Ground state of a quantum tree with four Dirichlet ends

The wires are FG, HJ, AO, CO, JO of length 2; AC, CF, DE, FH, DO of length 3; AB, CD, FI, HK, JL of length 6. On each, the Hamiltonian is −d²/dx². At an end marked O, ψ = 0. At the vertices A to L, ψ is continuous and its outgoing slopes add up to zero. Bound the lowest level λ₁.

Bounds are rounded outwards (lower ones down, upper ones up), and the tabulated energies are rounded up. Gaps come from the printed bounds.

The total length is 55, and cutting AB, DE, FG, FI, HK or JL would isolate a part from O, so rearrangement onto an interval with one free end gives λ₁ ≥ π²/12100 ≥ 0.000815.

The torsion function w solves −w″ = 1. Its vertex values, named after the vertices, obey Σ(own − neighbour's)/ℓ = Σℓ/2, summed over a vertex's wires, of lengths ℓ:

6A − B − 2C = 33
−A + B = 18
−2A + 8C − D − 2F = 42
−C + 5D − 2E = 36
−2D + 2E = 9
−2C + 8F − 3G − 2H − I = 42
−F + G = 2
−2F + 6H − 3J − K = 33
−F + I = 18
−3H + 7J − L = 30
−H + K = 18
−J + L = 18

So (A, B, C, D, E, F, G, H, I, J, K, L) = (1758, 3234, 2304, 1998, 2367, 4737, 4901, 4464, 6213, 2888, 5940, 4364)/82.

wire | ℓ | w, with x from the first end | maximum | ∫w | ∫w²
AB | 6 | 879/41 + 6x − x²/2 | 1617/41 at B | 8226/41 | 6881.8
AC | 3 | 879/41 + 305x/82 − x²/2 | 1152/41 at C | 76.6 | 1965.0
CD | 6 | 1152/41 + 195x/82 − x²/2 | 30.93 at x = 195/82 | 7191/41 | 5144.7
CF | 3 | 1152/41 + 467x/41 − x²/2 | 57.77 at F | 5373/41 | 5945.0
DE | 3 | 999/41 + 3x − x²/2 | 28.87 at E | 3366/41 | 2252.1
FG | 2 | 4737/82 + 2x − x²/2 | 59.77 at G | 118.2 | 6986.7
FH | 3 | 4737/82 + 16x/41 − x²/2 | 57.84 at x = 16/41 | 6993/41 | 9700.1
FI | 6 | 4737/82 + 6x − x²/2 | 75.77 at I | 17163/41 | 29378.5
HJ | 2 | 2232/41 − 353x/41 − x²/2 | 2232/41 at H | 90.3 | 4140.9
HK | 6 | 2232/41 + 6x − x²/2 | 2970/41 at K | 16344/41 | 26657.7
JL | 6 | 1444/41 + 6x − x²/2 | 2182/41 at L | 11616/41 | 13550.9
AO | 2 | 879/41 − 797x/82 − x²/2 | 879/41 at A | 22.1 | 321.0
CO | 2 | 1152/41 − 535x/41 − x²/2 | 1152/41 at C | 28.8 | 545.3
DO | 3 | 999/41 − 543x/82 − x²/2 | 999/41 at D | 38.8 | 650.5
JO | 2 | 1444/41 − 681x/41 − x²/2 | 1444/41 at J | 35.9 | 850.7

For a positive function, the least value of −w″/w is a lower bound (Barta), so λ₁ ≥ 1/max w ≥ 0.01319. As a trial state, w gives λ₁ ≤ ∫w/∫w² ≈ 2271/114971, at most 0.01976.

Grounding one more vertex (ψ = 0 there) gives a lowest level of at most λ₂. The new torsion function peaks at 3336/47 for A, 593/8 for B, 306/5 for C, 2112/29 for D, 2973/40 for E, 276/7 for F, 53.01 for G, 483/11 for H, 59.22 for I, 59.62 for J, 63.04 for K and 70.52 for L. With F grounded it has A = 1515/103, B = 3369/103, C = 1161/103, D = 1932/103, E = 4791/206, G = 2, H = 150/7, I = 18, J = 131/7, K = 276/7, L = 257/7 and peaks at K, so Barta gives λ₂ ≥ 0.0253.

With more digits, the energy of w is 2270.931/114970.9 ≈ 0.0197522, and its variance is 55/114970.9 − 0.0197522² ≈ 8.823×10⁻⁵. Temple's bound is 0.0197522 − 8.823×10⁻⁵/(0.0253 − 0.0197522), so λ₁ ≥ 0.00384, no better than Barta's 0.01319. Each further step solves −v″ = w and replaces w by v. The table gives its energy and variance, and Temple's bound both with λ₂ ≥ 0.0253 and with λ₂ ≥ 0.0402, which an exact count of levels proves.

step | upper | variance | lower, with 0.0253 | with 0.0402 | smaller gap/upper | time so far
1 | 0.019753 | 8.823×10⁻⁵ | 0.00384 | 0.01543 | 22% | <1 ms
2 | 0.018404 | 6.51×10⁻⁶ | 0.01745 | 0.01810 | 1.7% | 3 ms
3 | 0.01821948 | 9.34×10⁻⁷ | 0.018087 | 0.018176 | 0.24% | 5 ms
4 | 0.0181912 | 1.48×10⁻⁷ | 0.0181703 | 0.0181844 | 0.037% | 7 ms